Stability against breakup of t K⁺ d̄ K⁻

Four point charges move in continuous three-dimensional space, with H = Σ pᵢ²/2mᵢ + Σᵢ<ⱼ qᵢqⱼ/rᵢⱼ and ħ = 1. Particles 1 to 4 are t, d̄, K⁺, K⁻, with charges +1, −1, +1, −1 and masses 26.58, 17.75, 4.672, 4.672 in muon masses, so that energies are in muonic hartree. Only Coulomb forces act, and nothing decays. E is the bottom of the spectrum, at zero total momentum. Labels such as 12 name groups of particles. Is there a bound state, and by how much?

All bounds are rounded outwards (lower ones down, upper ones up). Percentages come from the printed numbers and, except the first trial function's, are rounded down.

By the HVZ theorem the continuum starts at the lowest breakup into two fragments. A trial energy proves binding only against lower bounds on those. A fragment with no attraction counts as 0, and a pair with attraction −g/r and ν = 1/mᵢ + 1/mⱼ has −g²/(2ν). Triples are bounded below by a verified local energy (Barta) or by their pairs. Upper bounds come from Gaussians or from their own breakups. Rounded outwards:
12 (t d̄): g = 1, ν = 1/26.58 + 1/17.75, energy [−5.32140, −5.32139]
14 (t K⁻): g = 1, ν = 1/26.58 + 1/4.672, energy [−1.98679, −1.98678]
23 (d̄ K⁺): g = 1, ν = 1/17.75 + 1/4.672, energy [−1.84926, −1.84925]
34 (K⁺ K⁻): g = 1, ν = 1/4.672 + 1/4.672, energy −1.168
123 (t d̄ K⁺): [−5.32772, −5.32139], not shown to be below its pair 12
124 (t d̄ K⁻): [−5.32808, −5.32139], not shown to be below its pair 12
134 (t K⁺ K⁻): [−1.99054, −1.98678], not shown to be below its pair 14
234 (d̄ K⁺ K⁻): [−1.85234, −1.84925], not shown to be below its pair 23

The breakups are:
fragments | their charges | energy
12 + 34 | 0, 0 | [−6.48940, −6.48939]
124 + 3 | −1, +1 | [−5.32808, −5.32139]
123 + 4 | +1, −1 | [−5.32772, −5.32139]
14 + 23 | 0, 0 | [−3.83605, −3.83603]
134 + 2 | +1, −1 | [−1.99054, −1.98678]
234 + 1 | −1, +1 | [−1.85234, −1.84925]
13 + 24 | +2, −2 | 0
The lowest is 12 + 34.

A first trial function is exp(−Σ aᵢⱼrᵢⱼ²), with a₁₂ = 32, a₁₄ = 0.030, a₂₃ = 0.026, a₃₄ = 1.5 and the rest zero. Its kinetic energy is (3/2)Σaν ≈ (3/2)(32 × 0.09396 + 0.030 × 0.2517 + 0.026 × 0.2704 + 1.5 × 0.4281) ≈ 5.50. Each ⟨1/r⟩ is √(8/(πΩ)), where Ω is the pair's resistance in a network of conductances aᵢⱼ: Ω₁₂ = 0.03124, Ω₁₃ = 18.05, Ω₁₄ = 18.01, Ω₂₃ = 18.06, Ω₂₄ = 18.01, Ω₃₄ = 0.6605. The potential energy is −9.028 + 0.3756 − 0.3760 − 0.3755 + 0.3760 − 1.964 ≈ −10.99. The total, about −5.49, is 15% short of −6.48940.

Sums of such Gaussians, with every aᵢⱼ locally optimized as a random search adds terms, under a growing cap on their widths, give in ball arithmetic the upper bounds U. Margins are relative, and rounded down.
Gaussians | U | margin below −6.48940 | seconds
1 | −5.494 | −15.4% | 0.1
3 | −6.279 | −3.25% | 0.4
8 | −6.466 | −0.361% | 1.2
20 | −6.48636 | −0.0469% | 3.1
60 | −6.48852 | −0.0136% | 6.8
200 | −6.48914 | −0.00401% | 22

The best U stays 2.5×10⁻⁴ above the fragments' upper bound, with ⟨r₂₄⟩ = 25 in the last trial state. So no binding is found, though these bounds don't exclude it. A separate splitting of H into triples gives E ≥ −6.610, so the binding energy is at most 0.121.